Casimir inequalities for a spin-(3/2, ½, ½, ½) Heisenberg strip with four sites, one square and two pentagons per cell

Each cell n ∈ ℤ has spins aₙ, bₙ, cₙ and dₙ of lengths 3/2, ½, ½ and ½ (ħ = 1), and

H = Σₙ [aₙ·bₙ + aₙ·cₙ + aₙ·dₙ + cₙ·aₙ₊₁ + dₙ·aₙ₊₁ + bₙ·bₙ₊₁].

Bound the ground-state energy per cell, e, in exact rationals by adding angular momenta.

Bounds and percentage ranges are rounded outwards (lower ends down, upper ends up), but a fraction's decimal after ≈ is rounded to the nearest. The gap and percentages come from the printed bounds.

Averaged over n, let x = ⟨aₙ·bₙ⟩, y = ⟨aₙ·cₙ + aₙ·dₙ + cₙ·aₙ₊₁ + dₙ·aₙ₊₁⟩/4 and z = ⟨bₙ·bₙ₊₁⟩, so that e = x + 4y + z. A block here is two groups of spins, with one coupling inside each and one between them. The pairs in a group of total length A add up to [A(A + 1) − Σs(s + 1)]/2, and groups of lengths A ≥ B have a scalar product in [−B(A + 1), AB]. A block's lowest level, averaged over its images under the lattice's symmetries, is a linear inequality on the means, and a linear program combines these.

Single bonds give x ≥ −5/4, y ≥ −5/4 and z ≥ −3/4, so e ≥ −5/4 − 5 − 3/4 = −7.

Blocks of three spins:
- b₂·(b₁ + a₂) ≥ −½×(2 + 1), so x + z ≥ −3/2 (the last optimum had −2).
- c₁·(a₁ + a₂) ≥ −½×(3 + 1), so y ≥ −1 (was −5/4).
Then e = (x + z) + 4y ≥ −3/2 − 4 = −11/2 = −5.5. An optimal point is x = −5/4, y = −1, z = −1/4. Such blocks of four, five or six gain nothing in x, y and z alone.

Bring in the uncoupled p = ⟨aₙ·bₙ₊₁ + bₙ·aₙ₊₁⟩/2 and q = ⟨aₙ·aₙ₊₁⟩, which must cancel in the end:
- b₂·(b₁ + a₂ + b₃) ≥ −½×(5/2 + 1), so x + 2z ≥ −7/4.
- With b₁ + b₂ of length 0 or 1, (a₁ + a₂)·(b₁ + b₂) + 4 b₁·b₂ is at least 0 − 3 = −3 or −4 + 1 = −3, so x + 2z + p ≥ −3/2.
- With a₁ + b₁ and a₂ + b₂ of lengths (1, 1), (1, 2), (2, 1) or (2, 2), −2 (a₁ + b₁)·(a₂ + b₂) + a₁·b₁ + 2 a₂·b₂ is at least −2 − 5/4 − 5/2 = −23/4, −4 − 5/4 + 3/2 = −15/4, −4 + 3/4 − 5/2 = −23/4 or −8 + 3/4 + 3/2 = −23/4, so 3x − 2z − 4p − 2q ≥ −23/4.
- With a₁ + b₁ of length 1 or 2, −4 a₂·(a₁ + b₁) + 3 a₁·b₁ is at least −6 − 15/4 = −39/4 or −12 + 9/4 = −39/4, so 3x − 4p − 4q ≥ −39/4.
- With a₁ + a₂ of length 0, 1, 2 or 3, 6 c₁·(a₁ + a₂) + a₁·a₂ is at least 0 − 15/4 = −15/4, −6 − 11/4 = −35/4, −9 − 3/4 = −39/4 or −12 + 9/4 = −39/4, so 12y + q ≥ −39/4.
Then e = (1/15)(x + 2z) + (8/15)(x + 2z + p) + (1/10)(3x − 2z − 4p − 2q) + (1/30)(3x − 4p − 4q) + (1/3)(12y + q) ≥ −7/60 − 4/5 − 23/40 − 13/40 − 13/4 = −76/15 ≈ −5.0667. An optimal point is x = −17/20, y = −113/120, z = −9/20, p = 1/4, q = 31/20.

All two-group blocks of up to six among nine consecutive spins (ordered a₁, b₁, c₁, d₁, a₂, …), with 16 unknowns, give e ≥ −1345/267 ≈ −5.0375 from 7 inequalities, a separate certificate that is not printed. The uncoupled p and q were picked with hindsight, by trying subsets of the means in this program's certificate.

From above, take products of blocks in which two groups at full length are coupled to their least total spin. The projection theorem gives the moments, and a bond between blocks has their product. Periods of 1 and 2 cells were searched.
- Single spins, repeated every cell: point a₁ up and b₁, c₁, d₁ down. Then x = −3/4, y = −3/4 and z = 1/4, so e ≤ −7/2 = −3.5.
- Pairs, repeated every cell: couple a₁ with b₁ to total spin 1, pointing up, so that ⟨a₁·b₁⟩ = −5/4, ⟨aᶻ₁⟩ = 5/4 and ⟨bᶻ₁⟩ = −1/4; point c₁, d₁ down. Then x = −5/4, y = −5/8 and z = 1/16, so e ≤ −59/16 = −3.6875.
- Up to five spins, repeated every two cells: couple a₂ + a₃ (spin 3) with b₂ + c₂ + d₂ (spin 3/2) to total spin 3/2, pointing up, so that, for example, ⟨a₂·b₂⟩ = −1, ⟨aᶻ₂⟩ = 6/5 and ⟨bᶻ₂⟩ = −3/10; point b₁, c₁, d₁ down. Then x = (−3/5 − 1)/2 = −4/5, y = (−4×3/5 − 4×1)/8 = −4/5 and z = 3/20, so e ≤ −77/20 = −3.85.

Numerically, locally translation-invariant density matrices on 9 spins certify e ≥ −4.853 (2 s for the best cluster tried), and a matrix-product state of bond dimension 32 certifies e ≤ −4.767 (2 s). The gap between the rational bounds −1345/267 (from all two-group blocks) and −77/20 is 1.19, about 25% of |e| ≈ 4.767. By the numerical bounds, the rational lower bound's own error is 15 to 23% of that gap.

The matrix-product state has x = −1.221, y = −0.907, z = 0.083, p = −0.364 and q = 1.377 (uncertified). Its excess over −76/15, which includes its own error, is the sum of each inequality's slack times its multiplier:

inequality | slack | multiplier | product
x + 2z ≥ −7/4 | 0.695 | 1/15 | 0.046
x + 2z + p ≥ −3/2 | 0.081 | 8/15 | 0.043
3x − 2z − 4p − 2q ≥ −23/4 | 0.623 | 1/10 | 0.062
3x − 4p − 4q ≥ −39/4 | 2.035 | 1/30 | 0.068
12y + q ≥ −39/4 | 0.243 | 1/3 | 0.081

These products, from the rounded means, add up to 0.300.

With coupling J on the z bonds, e = x + 4y + Jz. Keep to coupled pairs. Other blocks then matter too:
- b₂·(b₁ + b₃) ≥ −½×(1 + 1), so z ≥ −1/2.

J | optimal x, y, z | e ≥
0 to 2 | −5/4, −1, −1/4 | −21/4 − (1/4)J
2 to 4 | −3/4, −1, −1/2 | −19/4 − (1/2)J